Sharing the field among bonds: the XYZ model in a field on an infinite zigzag ladder

Each site has a spin ½ with Pauli matrices X, Y, Z, and a string is a product of these. H is the sum of h over all shifts of the site numbers by multiples of 2. Enclose the ground-state energy per cell, e₀, for
  (a) h = −8X₁X₂ − 2Y₁Y₂ − 4X₁X₃ − Y₁Y₃ − 8X₂X₃ − 2Y₂Y₃ − 3X₂X₄ + Z₂Z₄ − 12Z₁ − 12Z₂
  (b) h = −4X₁X₂ − Y₁Y₂ − 8X₁X₃ − 2Y₁Y₃ − 4X₂X₃ − Y₂Y₃ − 9X₂X₄ − 3Y₂Y₄ − Z₂Z₄ − 12Z₁ − 12Z₂
  (c) h = −2X₁X₂ + Y₁Y₂ + 2Z₁Z₂ − 3X₁X₃ + Z₁Z₃ − 5X₂X₃ − 2Y₂Y₃ − Z₂Z₃ − 9X₂X₄ − 3Y₂Y₄ − Z₂Z₄ − 8Z₁ − 12Z₂
  (d) h = −16X₁X₂ + 2Z₁Z₂ − 10X₁X₃ − 2Y₁Y₃ − Z₁Z₃ − 19X₂X₃ − 3Y₂Y₃ − Z₂Z₃ − 19X₂X₄ − 3Y₂Y₄ − Z₂Z₄ − 18Z₁ − 24Z₂

(a) Giving each term its own lowest eigenvalue, e₀ ≥ −53. On one bond, ZZ = q = ±1 is conserved, so YY = −qXX and the second Z is q times the first. That leaves two anticommuting strings, so xXX + yYY + zZZ with fields −b and −b′ has the lowest level qz − √((x − qy)² + (b + qb′)²), listed below for q = 1 and then −1. Each site's field may be divided among its bonds so as to raise the total. Split h, up to shifts, into the left sides of
  −8X₁X₂ − 2Y₁Y₂ − 4Z₁ − 4Z₂ ≥ min(−√(6² + 8²), −√(10² + 0²)) = −10
  −4X₁X₃ − Y₁Y₃ − 2Z₁ − 2Z₃ ≥ min(−√(3² + 4²), −√(5² + 0²)) = −5
  −8X₂X₃ − 2Y₂Y₃ − 4Z₂ − 4Z₃ ≥ −10
  −3X₂X₄ + Z₂Z₄ − 2Z₂ − 2Z₄ ≥ min(1 − √(3² + 4²), −1 − √(3² + 0²)) = −4
So e₀ ≥ −29.

Both values of q tie on every bond, as these fields are tuned to make a product state exact. With ⟨Z⟩ = 1/2 and ⟨X⟩ = √3/2 on every site, ⟨h⟩ = −23·(3/4) + 1/4 − 24·(1/2) = −29. The bounds meet, so e₀ = −29.

(b) Term by term, e₀ ≥ −57. Split h, up to shifts, into the left sides of
  −4X₁X₂ − Y₁Y₂ − 2Z₁ − 2Z₂ ≥ −5
  −8X₁X₃ − 2Y₁Y₃ − 4Z₁ − 4Z₃ ≥ −10
  −4X₂X₃ − Y₂Y₃ − 2Z₂ − 2Z₃ ≥ −5
  −9X₂X₄ − 3Y₂Y₄ − Z₂Z₄ − 4Z₂ − 4Z₄ ≥ min(−1 − √(6² + 8²), 1 − √(12² + 0²)) = −11
So e₀ ≥ −31.

With ⟨Z⟩ = 1/2 and ⟨X⟩ = √3/2 on every site, ⟨h⟩ = −25·(3/4) − 1/4 − 24·(1/2) = −31. The bounds meet, so e₀ = −31.

(c) Term by term, e₀ ≥ −50. Split h, up to shifts, into the left sides of
  −2X₁X₂ + Y₁Y₂ + 2Z₁Z₂ − 2Z₁ − 2Z₂ ≥ min(2 − √(3² + 4²), −2 − √(1² + 0²)) = −3
  −3X₁X₃ + Z₁Z₃ − 2Z₁ − 2Z₃ ≥ min(1 − √(3² + 4²), −1 − √(3² + 0²)) = −4
  −5X₂X₃ − 2Y₂Y₃ − Z₂Z₃ − 2Z₂ − 2Z₃ ≥ min(−1 − √(3² + 4²), 1 − √(7² + 0²)) = −6
  −9X₂X₄ − 3Y₂Y₄ − Z₂Z₄ − 4Z₂ − 4Z₄ ≥ −11
So e₀ ≥ −24.

With ⟨Z⟩ = 1/2 and ⟨X⟩ = √3/2 on every site, ⟨h⟩ = −19·(3/4) + 1/4 − 20·(1/2) = −24. The bounds meet, so e₀ = −24.

(d) Term by term, e₀ ≥ −119. Split h, up to shifts, into the left sides of
  −16X₁X₂ + 2Z₁Z₂ − 6Z₁ − 6Z₂ ≥ min(2 − √(16² + 12²), −2 − √(16² + 0²)) = −18
  −10X₁X₃ − 2Y₁Y₃ − Z₁Z₃ − 3Z₁ − 3Z₃ ≥ min(−1 − √(8² + 6²), 1 − √(12² + 0²)) = −11
  −19X₂X₃ − 3Y₂Y₃ − Z₂Z₃ − 6Z₂ − 6Z₃ ≥ min(−1 − √(16² + 12²), 1 − √(22² + 0²)) = −21
  −19X₂X₄ − 3Y₂Y₄ − Z₂Z₄ − 6Z₂ − 6Z₄ ≥ −21
So e₀ ≥ −71.

With ⟨Z⟩ = 1/3 and ⟨X⟩ = 2√2/3 on every site, ⟨h⟩ = −64·(8/9) − 1/9 − 42·(1/3) = −71. The bounds meet, so e₀ = −71.